Three spin-½ fermions on a ring with a lattice of three wells

Three spin-½ fermions (ħ = m = 1) move in the continuum on a ring of circumference 6, with −3 ≤ x ≤ 3, in the potential v(x) = −2 cos(πx). They have the Gaussian repulsion w(r) = 2 exp(−r²) along the chord r = (6/π)|sin(πΔx/6)|. E is the lowest doublet without flux. What does a flux Φ of half a quantum do?

Bounds, including those on w and one-particle levels, are rounded outwards (lower ones down, upper ones up). Gaps come from the printed numbers.

The lowest one-particle levels are:
Φ | orbital | free wavenumber | energy to first order in v | certified at least
0 | 1 | 0 | 0 + 0 | −0.380
0 | 2, 3 | ±(1/3)π | 0.548 + 0 ± 0 | −0.031, −0.031
0 | 4, 5 | ±(2/3)π | 2.193 + 0 ± 0 | 2.562, 2.562
½ | 1, 2 | ±(1/6)π | 0.137 + 0 ± 0 | −0.281, −0.281
½ | 3, 4 | ±(1/2)π | 1.234 + 0 ± 1.000 | 0.142, 2.121
Dropping w gives E ≥ −2 × 0.380 − 0.031 = −0.791, and w ≥ w(6/π) ≥ 0.052 for each of three pairs raises that to −0.635.

A preliminary trial state gives E ≤ 0.17. Bazley's inequality w ≥ P[P(w + c)⁻¹P]⁻¹P − c holds for any projection P and shift c > 0. If P keeps the orbital products with energy under the cutoff 0.17 + 3c, all others stay at or above 0.17, and a finite matrix gives the bound. Projected singly, the pairs in the orbitals (1,1,2), even or odd under exchange, would trade means for harmonic means:
pair | number | ⟨w⟩ | 1/⟨1/(w + 0.5)⟩ − 0.5
(1,1) even | 1 | 0.665 | 0.363
(1,2) odd | 1.5 | 0.670 − 0.466 ≈ 0.204 | 0.160
(1,2) even | 0.5 | 0.670 + 0.466 ≈ 1.136 | 0.742
First order is about −0.791 + 0.665 + 1.5 × 0.204 + 0.5 × 1.136 ≈ 0.748. The cutoff 1.67 keeps eight doublets and gives 0.044.

Rayleigh–Ritz gives upper bounds, and gaps are relative to w's effect, 0.960.
c | cutoff | states | lower | upper | gap | time
0.5 | 1.67 | 8 | 0.04 | 0.20 | 17% | 40 ms
1.5 | 4.67 | 32 | 0.156 | 0.179 | 2.4% | 50 ms
3 | 9.17 | 100 | 0.16857 | 0.16945 | 0.092% | 60 ms
7 | 21.17 | 322 | 0.1691367 | 0.1691462 | 0.00099% | 0.12 s
So 0.1691367 ≤ E ≤ 0.1691462.

The same method encloses the other states.
state | bound without w | main orbitals and weight | lower | upper | minus E
lowest quartet at Φ = 0 | −0.442 | degenerate | 0.2275798 | 0.2275861 | [0.0584336, 0.0584494]
lowest doublet at Φ = ½ | −0.843 | degenerate | 0.1523826 | 0.1523835 | [−0.0167636, −0.0167532]
lowest quartet at Φ = ½ | −0.420 | degenerate | 0.2420509 | 0.2420565 | [0.0729047, 0.0729198]
The flux lowers the ground state by between 0.0167532 and 0.0167636. The ground state is a doublet at both fluxes.

Other repulsions give:
w | ground state at Φ = 0 | at Φ = ½ | shift
0.2 exp(−r²) | doublet [−0.64537, −0.64536] | doublet [−0.69650, −0.69649] | [−0.05114, −0.05112]
0.5 exp(−r²) | doublet [−0.46117, −0.46116] | doublet [−0.50644, −0.50643] | [−0.04528, −0.04526]
exp(−r²) | doublet [−0.21868, −0.21867] | doublet [−0.25068, −0.25067] | [−0.03201, −0.03199]
3 exp(−r²) | doublet [0.51473, 0.51475] | doublet [0.50405, 0.50406] | [−0.01070, −0.01067]